A Delsarte–Yudin test of the axes through a cyclic code of length 63 and dimension 13 over GF(2) as a ground state of 1/(r² + 2) on ℝP⁶²

N = 4096 undirected axes in ℝ⁶³ act as classical particles. Two at an angle θ have the distance r = sin θ. The energy E sums 1/(r² + 2) over all 8386560 pairs, and E₀ is its minimum. The candidate is the axes through the sequences of length 63 over GF(2) that obey the linear recurrence with characteristic polynomial z¹³ + z⁹ + z⁷ + z⁶ + z⁴ + 1, with each symbol replaced by ±1 and the whole vector normalized.

Bounds are rounded outwards (lower ones down, upper ones up). Unlike other decimals, differences from a bound (also as percentages) use its printed value, and shares of the slack are rounded so that they add up.

Words that differ in w places have the inner product 1 − (2/63)w. The code is linear, and listing it gives each word's partners as 189 at w = 24, 378 at w = 25, 504 at w = 26, 441 at w = 27, 567 at w = 28, 756 at w = 29, 378 at w = 30, 882 at w = 31, 882 at w = 32, 378 at w = 33, 756 at w = 34, 567 at w = 35, 441 at w = 36, 504 at w = 37, 378 at w = 38, 189 at w = 39, 1 at w = 63. Opposite points share an axis, so the counts at ± each inner product are added and halved.

With t = cos²θ, a pair has f(t) = 1/(3 − t). The zonal polynomials of ℝP⁶² are P₁ = (63t − 1)/62, P₂ = (4355t² − 390t + 3)/3968, P₃ = (109411t³ − 23115t² + 1005t − 5)/87296, … Decimals are calculated from unrounded values, and then rounded.
t | partners n | f | P₁ | P₂ | P₃
1/3969 | 882 | 3969/11906 | −1/63 | 0.00073135 | −5.4393×10⁻⁵
1/441 | 378 | 441/1322 | −3/217 | 6497/12057822 | −3.2518×10⁻⁵
25/3969 | 756 | 3969/11882 | −19/1953 | 5687/31505922 | 5.0468×10⁻⁶
1/81 | 567 | 81/242 | −1/279 | −59/203391 | 4.6854×10⁻⁵
1/49 | 441 | 49/146 | 1/217 | −59/74431 | 101/1294139
121/3969 | 504 | 3969/11786 | 29/1953 | −0.0012203 | 8.3113×10⁻⁵
169/3969 | 378 | 3969/11738 | 53/1953 | −0.0014391 | 4.9609×10⁻⁵
25/441 | 189 | 441/1298 | 9/217 | −7769/6028911 | −2.7250×10⁻⁵
So E/N = ½ Σ n f = 686.095165. The candidate's structure factors S_k = 1 + Σ n P_k are S₁ = 0, S₂ = 17152/250047, S₃ = 1.0600, so it's a 1-design. Any configuration's S_k are sums of squares, and for h = Σ c_k P_k,
2E/N = 4096c₀ − h(1) + Σ n (f − h) + Σ_(k≥1) c_k S_k.
A bound needs h ≤ f and c₁, c₂, … ≥ 0.

In an ideal 2-design, the 4095 partners would have Σt = 4033/63, Σt² = 2731/1365. Radau quadrature puts them at 0 and the root of 262145t − 8193, that is at 0, 0.0313, with weights 2046.73, 2048.27. Let h touch f nearby. The divided differences of f at 0, 1/30, 1/30 are
order 0: 1/3, 30/89, 30/89
order 1: 10/89, 900/7921
order 2: 300/7921
Newton's products expand as
t = 1/63 + (62/63) P₁
t(t − 1/30) = 1/4914 + (3503/63315) P₁ + (3968/4355) P₂
So h = 310579/926757 + 0.112671503 P₁ + 0.0345083938 P₂. The slack f − h = (300/7921)t(t − 1/30)²/(3 − t) is nonnegative on [0, 1). Hence E₀/N ≥ (4096c₀ − h(1))/2 = (4096 × 310579/926757 − 11461/23763)/2, and
686.09387 ≤ E₀/N ≤ 686.09517.

These bounds differ by 0.00130, which is 1.8% of the 0.0729 saved over random positions. Of the slack, 0.1% comes from t = 1/3969, 0.4% from t = 1/441, 1.7% from t = 25/3969, 1.5% from t = 1/81, 0.7% from t = 1/49, 0.1% from t = 121/3969, 0.7% from t = 169/3969, 2.9% from t = 25/441 and 91.9% from S₂.

Lower degrees give 686.075 (degree 1, contacts at 0.016).